Casimir bounds for a Heisenberg magnet in a field on an infinite decorated chain of three sites per cell

Site i has spin sᵢ and spin vector Sᵢ (ħ = 1). H is the sum of h over all shifts of the site numbers by multiples of 3. Enclose the ground-state energy per cell, e₀, for
  h = 2S₁·S₃ + S₁·S₄ + S₂·S₃ + 2S₂·S₆ + 2S₃·S₄ + 2S₃·S₆ − 8(S₁ᶻ + S₂ᶻ + S₃ᶻ), with all spins 1

Bounds are rounded outwards (lower ones down, upper ones up). Percentages come from the rounded numbers as printed.

Giving each term its own lowest eigenvalue, e₀ ≥ −44. Larger blocks can do better, and the addition of angular momenta solves some of them. Translates of a term count as the same term.

If the spins of two groups of sites add up to p ≥ q, the scalar product of their spin vectors is at least −q(p + 1). Two groups of sites whose spins add up to p and q have, at total spin S, a scalar product of at least [S(S+1) − p(p+1) − q(q+1)]/2. When a block's field μ equals one of its allowed values of S, S(S+1)/2 − μS is least there. Allowing single bonds to take shares of the field, write h as the sum of the left sides in
  4(−S₂ᶻ) ≥ −4
  S₄·S₁ − 2(S₁ + S₄)ᶻ ≥ (6 − 2·2)/2 − 4 = −3
  2[S₄·S₃ − (S₃ + S₄)ᶻ] ≥ 2[(2 − 2·2)/2 − 1] = −4
  2[S₁·S₃ − (S₁ + S₃)ᶻ] ≥ −4
  S₂·S₃ − 2(S₂ + S₃)ᶻ ≥ −3
  2[S₂·S₆ − (S₂ + S₆)ᶻ] ≥ −4
  2S₆·S₃ ≥ −2·1·2 = −4
The shared terms add up: −4 − 1·2 − 2 = −8 for S₂ᶻ; −1·4 − 2 − 2 = −8 for S₁ᶻ; −2 − 2 − 1·2 − 2 = −8 for S₃ᶻ. So e₀ ≥ −26.

Allowing stars (a site with some of its neighbours), write h as the sum of the left sides in
  (1/3)[S₁·S₃ − (S₁ + S₃)ᶻ] ≥ (1/3)[(2 − 2·2)/2 − 1] = −2/3
  (2/3)[S₆·S₃ − (S₃ + S₆)ᶻ] ≥ (2/3)[(2 − 2·2)/2 − 1] = −4/3
  (1/2)[S₄·(S₁ + S₇) − 2(S₁ + S₄ + S₇)ᶻ] ≥ (1/2)[(6 − 2 − 6)/2 − 4] = −5/2
  (1/3)[S₆·(S₂ + S₄) − 2(S₂ + S₄ + S₆)ᶻ] ≥ (1/3)[(6 − 2 − 6)/2 − 4] = −5/3
  S₆·(S₂ + S₅) − 3(S₂ + S₅ + S₆)ᶻ ≥ (12 − 2 − 6)/2 − 9 = −7
  (2/3)[S₆·(S₂ + S₇) − 2(S₂ + S₆ + S₇)ᶻ] ≥ (2/3)[(6 − 2 − 6)/2 − 4] = −10/3
  (2/3)[S₃·(S₁ + S₄) − 2(S₁ + S₃ + S₄)ᶻ] ≥ −10/3
  (2/3)S₆·(S₃ + S₄ + S₇ + S₉) ≥ −(2/3)·1·5 = −10/3
Here 1/3 + 1/3 + 2/3 + 2/3 = 2 for S₁·S₃; −1/3 − (1/2)·6 − (1/3)·2 − (2/3)·2 − (2/3)·4 = −8 for S₁ᶻ; −1/3 − (2/3)·2 − (1/3)·2 − 1·3 − (2/3)·2 − (2/3)·2 = −8 for S₃ᶻ; 2/3 + (2/3)·2 = 2 for S₃·S₆; (1/2)·2 = 1 for S₁·S₄; 1/3 + 1 + 2/3 = 2 for S₂·S₆; −(1/3)·2 − 1·6 − (2/3)·2 = −8 for S₂ᶻ; 2/3 + 2/3 + 2/3 = 2 for S₃·S₄. So e₀ ≥ −139/6 ≥ −23.1667.

Over all pairs of a group with total spin S, Σ Sᵢ·Sⱼ = [S(S+1) − Σ sᵢ(sᵢ+1)]/2. Allowing fully connected groups, write h as the sum of the left sides in
  (13/4)(−S₂ᶻ) ≥ −13/4
  (7/8)[S₄·S₁ − 2(S₁ + S₄)ᶻ] ≥ (7/8)[(6 − 2·2)/2 − 4] = −21/8
  (3/8)[S₆·(S₂ + S₄) − 2(S₂ + S₄ + S₆)ᶻ] ≥ (3/8)[(6 − 2 − 6)/2 − 4] = −15/8
  (5/8)[S₆·(S₂ + S₇) − 2(S₂ + S₆ + S₇)ᶻ] ≥ (5/8)[(6 − 2 − 6)/2 − 4] = −25/8
  (1/4)[S₆·(S₂ + S₄ + S₅) − 3(S₂ + S₄ + S₅ + S₆)ᶻ] ≥ (1/4)[(12 − 2 − 12)/2 − 9] = −5/2
  (1/8)[S₁·S₃ + S₁·S₄ + S₃·S₄ − 2(S₁ + S₃ + S₄)ᶻ] ≥ (1/8)[(6 − 3·2)/2 − 4] = −1/2
  (1/4)[S₂·S₃ + S₂·S₆ + S₃·S₆ − (S₂ + S₃ + S₆)ᶻ] ≥ (1/4)[(2 − 3·2)/2 − 1] = −3/4
  (1/2)[S₂·S₃ + S₂·S₆ + S₃·S₆ − 2(S₂ + S₃ + S₆)ᶻ] ≥ (1/2)[(6 − 3·2)/2 − 4] = −2
  (5/4)[S₃·S₄ + S₃·S₆ + S₄·S₆ − (S₃ + S₄ + S₆)ᶻ] ≥ (5/4)[(2 − 3·2)/2 − 1] = −15/4
Here −13/4 − (3/8)·2 − (5/8)·2 − (1/4)·6 − 1/4 − (1/2)·2 = −8 for S₂ᶻ; 7/8 + 1/8 = 1 for S₁·S₄; −(7/8)·4 − (3/8)·2 − (5/8)·2 − (1/4)·3 − (1/8)·4 − 5/4 = −8 for S₁ᶻ; 3/8 + 5/8 + 1/4 + 1/4 + 1/2 = 2 for S₂·S₆; 3/8 + 1/4 + 1/8 + 5/4 = 2 for S₁·S₃; −(3/8)·2 − (5/8)·2 − (1/4)·3 − (1/8)·2 − (1/4)·2 − (1/2)·4 − (5/4)·2 = −8 for S₃ᶻ; 5/8 + 1/8 + 5/4 = 2 for S₃·S₄; 1/4 + 1/4 + 1/2 = 1 for S₂·S₃; 1/4 + 1/2 + 5/4 = 2 for S₃·S₆. So e₀ ≥ −163/8 = −20.375. Allowing bipartite blocks (two groups with every bond between them) gains nothing.

For an upper bound, take the state, repeated every six sites, with
  S₉ and S₅ + S₆ + S₇ + S₁₀ (spin 4) coupled to spin 3 up, with scalar product −5 and ⟨S₅ᶻ⟩ = ⟨S₆ᶻ⟩ = ⟨S₇ᶻ⟩ = ⟨S₁₀ᶻ⟩ = 15/16, ⟨S₉ᶻ⟩ = −3/4
  S₂ᶻ = 1
In a group of sites at its largest spin p, Sᵢ acts as sᵢ/p times the group's spin, and an inner bond gives sᵢsⱼ. The moments follow from a rule: if spins p and q are coupled to total spin S with Sᶻ = S, the first has the mean z component [S(S+1) + p(p+1) − q(q+1)]/(2S + 2). A bond between separate factors of the state gives ⟨Sᵢᶻ⟩⟨Sⱼᶻ⟩. Two cells give e₀ ≤ [2·(−5/4) + 1 − 3/4 + 2·(15/16) + 2·(−5/4) + 2·(−3/4)·(15/16) + 2·(15/16)·(15/16) + (15/16)·(15/16) + 1 + 2·(−5/4) + 2 + 2·(−5/4) − 8·4]/2 = −9125/512 ≤ −17.8222.

Hence −20.375 ≤ e₀ ≤ −17.8222, a gap of 14% of the trial energy's depth below the spectrum's mean (at 0).